Four strictly correlated electrons in a Gaussian cloud with a dome-shaped core

In continuous three-dimensional space, four electrons have a density ρ that is the sum of a part ∝ (1 − r²/4)^(3/2) for r < 2, holding 1, and a part ∝ exp(−r²/25), holding 3. Pairs at distance d repel with w = 1/d. V is the least mean repulsion of any plan, a joint distribution of the 4 positions with density ρ.

Bounds on V are rounded outwards (lower ones down, upper ones up), and percentages come from the printed numbers. Each ⟨1/r⟩_k is rounded up.

A simple plan puts electron k in the k-th concentric shell of unit charge, in a random direction. By Newton's theorem it sees the inner ones as central charges, so V ≤ Σ(k − 1)⟨1/r⟩_k ≤ 1·0.341 + 2·0.186 + 3·0.124 ≤ 1.085.

Upper bounds. The mean number N(r) within r is 1, 2, … at r = 1.69, 4.43, 6.52. Cut ρ into 1600 thin shells of equal weight, deal them into 400 equally likely configurations, optimize each one's angles and rotate it at random. Placing electrons at N(r) = t, 1 + t, 2 + t, … for 0 < t < 1 gives V ≤ 0.89820, the zigzag t, 2 − t, 2 + t, 4 − t gives 0.87167, and annealing the deal gives 0.86992 (3 s).

Lower bounds. Suppose w ≥ g = u(r) + u(r′) + Σ_{l≤L} K_l(r, r′) P_l(cos θ) at all radii and mutual angles θ, where each kernel K_l is positive semidefinite. Summed over all pairs and self-pairs, its term is a sum of squared multipole moments, which average at least those of ρ (zero for l > 0). So V ≥ 3∫ρu + ½∬ρρK₀ − ½Σ∫ρK_l(r, r). A semidefinite program finds g in 18 radial splines, and interval arithmetic checks it everywhere, lowering it slightly where needed. Gaps to the best plan are relative to its repulsion:
L | unknowns | V ≥ | gap | time | g at r = r′ = 4.4
0 | 171 | 0.77565 | 11% | 5 s | 0.114
1 | 342 | 0.86944 | 0.055% | 8 s | 0.155 + 0.049 cos θ
2 | 513 | no gain | 0.055% | 9 s | 0.155 + 0.049 cos θ
3 | 684 | no gain | 0.055% | 10 s | 0.156 + 0.049 cos θ
Terms of g under 0.0005 in size are left out.

So 0.86944 ≤ V ≤ 0.86992. What follows is uncertified.

The bound's derivative approximates the Kantorovich potential v = δV/δρ; a trap −v would balance the repulsion. The last three columns are averages over the best plan, for an electron at r and for the count within r:
r | N(r) | ρ | v − v(9.5) | r² × outward force | distance to nearest neighbour | count's variance
0.81 | 0.20 | 0.082 | 0.485 | 0.03 | 4.5 | 0.16
1.3 | 0.64 | 0.048 | 0.459 | 0.11 | 4.2 | 0.23
1.7 | 1.01 | 0.019 | 0.428 | 0.28 | 3.4 | 0.01
3 | 1.39 | 0.0030 | 0.319 | 0.70 | 4.1 | 0.24
4 | 1.80 | 0.0023 | 0.246 | 1.09 | 4.7 | 0.20
4.8 | 2.18 | 0.0017 | 0.194 | 1.39 | 5.1 | 0.39
5.6 | 2.58 | 0.0012 | 0.148 | 1.65 | 5.7 | 0.41
6.5 | 2.99 | 0.00080 | 0.105 | 1.90 | 6.3 | 0.51
7.6 | 3.39 | 0.00043 | 0.0597 | 2.13 | 7.7 | 0.24
9.5 | 3.80 | 0.00012 | 0 | 2.39 | 8.6 | 0.16

How closely the rounded series for g follow w at r = r′ = 4.4:
θ | w | L = 1 | L = 2
15° | 0.871 | 0.202 | 0.202
30° | 0.439 | 0.197 | 0.197
45° | 0.297 | 0.190 | 0.190
60° | 0.227 | 0.180 | 0.180
75° | 0.187 | 0.168 | 0.168
90° | 0.161 | 0.155 | 0.155
105° | 0.143 | 0.142 | 0.142
120° | 0.131 | 0.131 | 0.131
150° | 0.118 | 0.113 | 0.113
180° | 0.114 | 0.106 | 0.106

Each program's dual is a relaxed pair distribution. In any plan 4 + 2⟨Σ_{i<j} P_l(cos θ)⟩ is a mean square, but these distributions need to keep it nonnegative only for l ≤ L:
l | L = 1 | L = 2 | plan
1 | 0.5 | 0.5 | 0.4
2 | 4 | 4 | 4
3 | 5 | 5 | 5
4 | 5 | 5 | 6
5 | 3 | 3 | 2.8
6 | 6 | 6 | 5

Some of the plan's configurations, as radii and angles from the outermost, with their repulsion before rounding:
5.8 at 0°, 5.0 at 118°, 4.9 at 118°, 0.63 at 82°: repulsion 0.899
9.2 at 0°, 4.3 at 127°, 4.0 at 121°, 0.94 at 8°: repulsion 0.855
11 at 0°, 4.3 at 132°, 3.5 at 116°, 1.2 at 17°: repulsion 0.838
8.8 at 0°, 5.7 at 155°, 2.7 at 100°, 1.4 at 61°: repulsion 0.859
7.9 at 0°, 7.0 at 173°, 1.9 at 92°, 1.6 at 84°: repulsion 0.882